A lower bound worked in full for CNO, (5e, 4o)

The model geometry is linear, with these bond lengths in Å: C–N 1.21; N–O 1.20. H is the Coulomb Hamiltonian of 5 electrons in the 4 natural orbitals of a ²B₂ CASSCF/cc-pVDZ solution, with 8 inner orbitals (6 a₁, 1 b₁, 1 b₂) kept full.

Orbitals (C2v labels; main atomic weights):
1 (b₁): O 2pπ
2 (a₁): σ(N–O); O 2p 53%, N 2p 31%
3 (b₂): mixed π; O 2p 75%, C 2p 15%
4 (a₁): σ*(N–O); O 2p 34%, N 2p 26%, N 2s 23%

With E_pq = Σ_σ a†_pσ a_qσ, and leaving out the constant energy of the nuclei and inner orbitals, H = Σ h_pq E_pq + ½ Σ (pq|rs)(E_pq E_rs − δ_qr E_ps). The integrals below, rounded to whole millihartrees (mEh), define this finite model, whose lower bounds say nothing about the continuum. Those not related to them by permutation symmetry are zero.
h₁₁ = −3259, h₂₂ = −3746, h₃₃ = −2889, h₄₄ = −2598, h₂₄ = −410
(11|11) = 763, (22|22) = 829, (33|33) = 611, (44|44) = 908, (11|22) = 641, (11|33) = 610, (11|44) = 685, (22|33) = 577, (22|44) = 839, (33|44) = 621
(12|12) = 38, (13|13) = 29, (14|14) = 34, (23|23) = 19, (24|24) = 225, (34|34) = 30
(11|24) = 155, (12|14) = 22, (22|24) = 18, (23|34) = 19, (24|33) = 115, (24|44) = 44

Enclose its lowest doublet energy E by a trial state and a certificate short enough to check.

Energy bounds are rounded outwards (lower ones down, upper ones up), and floors on eigenvalues and the certificate's constant are rounded down. Gaps come from the printed energies.

The determinant Φ with occupations |2210⟩ has E₀ = 2h₁₁ + 2h₂₂ + h₃₃ + (11|11) + (22|22) + 4(11|22) + 2(11|33) + 2(22|33) − 2(12|12) − (13|13) − (23|23) = −10493. These orthogonal functions have its spin:
E₄₂²Φ/2, with coupling to Φ (24|24) = 225, lies −2h₂₂ + 2h₄₄ − (22|22) + (44|44) − 4(11|22) + 4(11|44) − 2(22|33) + 2(33|44) + 2(12|12) − 2(14|14) + (23|23) − (34|34) = 2636 above it
E₄₁²Φ/2, with coupling to Φ (14|14) = 34, lies −2h₁₁ + 2h₄₄ − (11|11) + (44|44) − 4(11|22) − 2(11|33) + 4(22|44) + 2(33|44) + 2(12|12) + (13|13) − 2(24|24) − (34|34) = 1906 above it
E₃₂E₄₃Φ, with squared norm 2 and coupling to Φ −h₂₄ − 2(11|24) + (12|14) − (22|24) + 2(23|34) − (24|33) = 27
On Φ and these, H − E₀ has the lower triangle [0; 225, 2636; 34, 38, 1906; 27, −56, 22, 2409]. The coefficients 1, −0.08, −0.02, −0.01 give E ≤ −10493 − 19.9855/1.007 ≤ −10512.84. Full CI, which is numerically exact, gives E ≤ −10513.114, so the correlation energy E₀ − E is 20.114 mEh.

On 5 electrons, H is a sum over pairs of K = (h + h′)/4 + v, where h and h′ act on the pair's two electrons and v is their repulsion. A doublet has on average 4 singlet and 6 triplet pairs. Each costs at least K's lowest eigenvalue for its spin (the D condition). The normalized pair 11 has 2×(−3259)/4 + 763 = −866.5, and 12 has (−3259 − 3746)/4 + 641 ± 38. Here are K's blocks, as rounded lower triangles, each with a floor on its eigenvalues that was proved by exact elimination.
Singlet 11, 22, 24, 33, 44: [−866.5; 38.0, −1044.0; 31.1, −119.5, −522.0; 29.0, 19.0, 26.9, −833.5; 34.0, 225.0, −82.7, 30.0, −391.0] ≥ −1131.9
Singlet 12, 14: [−1072.3; 74.5, −745.3] ≥ −1088.5
Singlet 13: −898.0
Singlet 23, 34: [−1062.8; 31.5, −720.8] ≥ −1065.7
Triplet 12, 14: [−1148.3; 30.5, −813.3] ≥ −1151.1
Triplet 13: −956.0
Triplet 23, 34: [−1100.8; 6.5, −780.8] ≥ −1101.0
Triplet 24: −972.0
So E ≥ −4×1131.9 − 6×1151.1 = −11434.2, a gap of 4579% of the correlation energy.

Holes give the Q condition. The full shell has the Fock elements F₁₁ = −3259 + 763 + 2×641 − 38 + 2×610 − 29 + 2×685 − 34 = 1275, F₂₂ = −3746 + 829 + 2×641 − 38 + 2×577 − 19 + 2×839 − 225 = 915, F₃₃ = −2889 + 611 + 2×610 − 29 + 2×577 − 19 + 2×621 − 30 = 1260, F₄₄ = −2598 + 908 + 2×685 − 34 + 2×839 − 225 + 2×621 − 30 = 2311 and F₂₄ = 151, and the energy tr(h + F) = −6731. Its 3 holes have −F for h and the same repulsion, and form 1.5 singlet and 1.5 triplet pairs.
Singlet 11, 22, 24, 33, 44: [−512.0; 38.0, −86.0; 31.1, −81.3, −549.0; 29.0, 19.0, 26.9, −649.0; 34.0, 225.0, −44.5, 30.0, −1403.0] ≥ −1443.3
Singlet 12, 14: [−416.0; 101.5, −1074.0] ≥ −1089.4
Singlet 13: −628.5
Singlet 23, 34: [−491.5; 58.5, −1134.5] ≥ −1139.8
Triplet 12, 14: [−492.0; 57.5, −1142.0] ≥ −1147.1
Triplet 13: −686.5
Triplet 23, 34: [−529.5; −20.5, −1194.5] ≥ −1195.2
Triplet 24: −999.0
So E ≥ −6731 − 1.5×1443.3 − 1.5×1195.2 ≥ −10688.8, a gap of 873%.

Subtracting squares first does better. Let γ_pq = ⟨E_pq⟩ and Γ_pq,rs = Σ_στ ⟨a†_pσ a†_qτ a_sτ a_rσ⟩ = Γ_qp,sr = Γ_rs,pq in a real state, so that ⟨H⟩ = Σ h_pq γ_pq + ½ Σ (pr|qs) Γ_pq,rs. ‖B‖² is ⟨B†B⟩ summed over any spin components, P†_pq = a†_p↑a†_q↓ + a†_q↑a†_p↓ (one term if p = q), T†_pq creates a normalized triplet pair, and σ_pq = a†_p σ a_q with Pauli's matrices.
s₁ = ‖P†₂₄ − 0.32P†₂₂ − 0.03P†₄₄‖² = 2.1033 − 1.1024γ₂₂ − 1.0009γ₄₄ + 0.7γ₂₄ + 0.0512Γ₂₂,₂₂ + Γ₂₄,₂₄ + Γ₂₄,₄₂ + 0.00045Γ₄₄,₄₄ − 0.64Γ₂₂,₂₄ + 0.0096Γ₂₂,₄₄ − 0.06Γ₂₄,₄₄
s₂ = ‖σ₂₄ − 0.09σ₄₂ − 0.03σ₃₃‖² = 0.0243γ₂₂ + 0.0027γ₃₃ + 3γ₄₄ − 2.0162Γ₂₄,₂₄ − 1.0081Γ₂₄,₄₂ − 0.0027Γ₃₃,₃₃ + 0.54Γ₂₂,₄₄ + 0.1092Γ₂₃,₃₄ + 0.0546Γ₂₃,₄₃
s₃ = ‖P†₂₂ + 0.09P†₃₃ + 0.09P†₄₄‖² = 1.0162 − γ₂₂ − 0.0081γ₃₃ − 0.0081γ₄₄ + 0.5Γ₂₂,₂₂ + 0.00405Γ₃₃,₃₃ + 0.00405Γ₄₄,₄₄ + 0.09Γ₂₂,₃₃ + 0.09Γ₂₂,₄₄ + 0.0081Γ₃₃,₄₄
s₄ = ‖P†₁₁ + 0.79P†₂₂ + 0.16P†₄₄‖² = 1.6497 − γ₁₁ − 0.6241γ₂₂ − 0.0256γ₄₄ + 0.5Γ₁₁,₁₁ + 0.31205Γ₂₂,₂₂ + 0.0128Γ₄₄,₄₄ + 0.79Γ₁₁,₂₂ + 0.16Γ₁₁,₄₄ + 0.1264Γ₂₂,₄₄
s₅ = ‖P†₂₄ + 0.08P†₁₁‖² = 2.0064 − 0.0064γ₁₁ − γ₂₂ − γ₄₄ + 0.0032Γ₁₁,₁₁ + Γ₂₄,₂₄ + Γ₂₄,₄₂ + 0.16Γ₁₁,₂₄
s₆ = ‖P†₁₄ + 0.82P†₁₂‖² = 3.3448 − 1.6724γ₁₁ − 0.6724γ₂₂ − γ₄₄ − 1.64γ₂₄ + 0.6724Γ₁₂,₁₂ + 0.6724Γ₁₂,₂₁ + Γ₁₄,₁₄ + Γ₁₄,₄₁ + 1.64Γ₁₂,₁₄ + 1.64Γ₁₂,₄₁
s₇ = ‖P†₁₁ + 0.38P†₃₃‖² = 1.1444 − γ₁₁ − 0.1444γ₃₃ + 0.5Γ₁₁,₁₁ + 0.0722Γ₃₃,₃₃ + 0.38Γ₁₁,₃₃
s₈ = ‖T†₁₄ + 0.69T†₁₂‖² = 4.4283 − 2.21415γ₁₁ − 0.71415γ₂₂ − 1.5γ₄₄ − 2.07γ₂₄ + 0.23805Γ₁₂,₁₂ − 0.23805Γ₁₂,₂₁ + 0.5Γ₁₄,₁₄ − 0.5Γ₁₄,₄₁ + 0.69Γ₁₂,₁₄ − 0.69Γ₁₂,₄₁
s₉ = ‖P†₁₃‖² = 2 − γ₁₁ − γ₃₃ + Γ₁₃,₁₃ + Γ₁₃,₃₁

In ⟨H⟩ − 263s₁ − 320s₂ − 173s₃ − 45s₄ − 325.6s₅ − 43s₆ − 69s₇ − 40.1s₈ − 10.3s₉, these coefficients change:
constant: −2.1033×263 − 1.0162×173 − 1.6497×45 − 2.0064×325.6 − 3.3448×43 − 1.1444×69 − 4.4283×40.1 − 2×10.3 ≥ −1877.46
γ₁₁: −3259 + 45 + 0.0064×325.6 + 1.6724×43 + 69 + 2.21415×40.1 + 10.3 ≈ −2971.92
γ₂₂: −3746 + 1.1024×263 − 0.0243×320 + 173 + 0.6241×45 + 325.6 + 0.6724×43 + 0.71415×40.1 ≈ −2879.61
γ₃₃: −2889 − 0.0027×320 + 0.0081×173 + 0.1444×69 + 10.3 ≈ −2868.2
γ₄₄: −2598 + 1.0009×263 − 3×320 + 0.0081×173 + 0.0256×45 + 325.6 + 43 + 1.5×40.1 = −2863.46
γ₂₄: −820 − 0.7×263 + 1.64×43 + 2.07×40.1 ≈ −850.57
Γ₁₁,₁₁: 381.5 − 0.5×45 − 0.0032×325.6 − 0.5×69 ≈ 323.46
Γ₁₂,₁₂: 641 − 0.6724×43 − 0.23805×40.1 ≈ 602.54
Γ₁₂,₂₁: 38 − 0.6724×43 + 0.23805×40.1 ≈ 18.63
Γ₁₃,₁₃: 610 − 10.3 = 599.7
Γ₁₃,₃₁: 29 − 10.3 = 18.7
Γ₁₄,₁₄: 685 − 43 − 0.5×40.1 = 621.95
Γ₁₄,₄₁: 34 − 43 + 0.5×40.1 = 11.05
Γ₂₂,₂₂: 414.5 − 0.0512×263 − 0.5×173 − 0.31205×45 ≈ 300.49
Γ₂₄,₂₄: 839 − 263 + 2.0162×320 − 325.6 ≈ 895.58
Γ₂₄,₄₂: 225 − 263 + 1.0081×320 − 325.6 ≈ −41.01
Γ₃₃,₃₃: 305.5 + 0.0027×320 − 0.00405×173 − 0.0722×69 ≈ 300.68
Γ₄₄,₄₄: 454 − 0.00045×263 − 0.00405×173 − 0.0128×45 ≈ 452.61
Γ₁₁,₂₂: 38 − 0.79×45 = 2.45
Γ₁₁,₂₄: 44 − 0.16×325.6 ≈ −8.1
Γ₁₁,₃₃: 29 − 0.38×69 = 2.78
Γ₁₁,₄₄: 34 − 0.16×45 = 26.8
Γ₁₂,₁₄: 310 − 1.64×43 − 0.69×40.1 ≈ 211.81
Γ₁₂,₄₁: 44 − 1.64×43 + 0.69×40.1 ≈ 1.15
Γ₂₂,₂₄: 36 + 0.64×263 = 204.32
Γ₂₂,₃₃: 19 − 0.09×173 = 3.43
Γ₂₂,₄₄: 225 − 0.0096×263 − 0.54×320 − 0.09×173 − 0.1264×45 ≈ 28.42
Γ₂₃,₃₄: 38 − 0.1092×320 ≈ 3.06
Γ₂₃,₄₃: 230 − 0.0546×320 ≈ 212.53
Γ₂₄,₄₄: 88 + 0.06×263 = 103.78
Γ₃₃,₄₄: 30 − 0.0081×173 ≈ 28.6
Sharing each, unrounded, among its equal moments gives new integrals, and a new K.
Singlet 11, 22, 24, 33, 44: [−839.04; 2.45, −838.82; −5.72, −5.89, −581.19; 2.78, 3.43, 26.87, −832.74; 26.80, 28.42, −76.98, 28.60, −526.52] ≥ −841.71
Singlet 12, 14: [−841.71; 0.16, −825.84] ≥ −841.72
Singlet 13: at least −841.63
Singlet 23, 34: [−840.95; 1.47, −781.91] ≥ −840.99
Triplet 12, 14: [−878.97; −0.99, −847.94] ≥ −879.01
Triplet 13: at least −879.03
Triplet 23, 34: [−878.95; 1.59, −841.91] ≥ −879.02
Triplet 24: at least −499.18
So E ≥ −1877.46 − 4×841.72 − 6×879.03 = −10518.52, a gap of 27%, and with the short trial state −10518.52 ≤ E ≤ −10512.84.

What each square buys, with the weights optimized afresh each time:
square | E ≥ with those up to it | E ≥ with all but it
s₁ | −11011 | −10657.7
s₂ | −10847 | −10852
s₃ | −10747 | −10676.4
s₄ | −10690.1 | −10600.2
s₅ | −10640.1 | −10628.6
s₆ | −10598.6 | −10630.2
s₇ | −10569.4 | −10588.3
s₈ | −10527.8 | −10551.7
s₉ | −10517.9 | −10527.8

A semidefinite program over all squares of aa, a†a† and a†a (DQG) certifies −10513.764 (a gap of 3.2%, in 0.02 s). Adding T1 and T2′, the sums of two squares of cubic operators whose three-electron terms cancel, gives −10513.115 (exact but for rounding).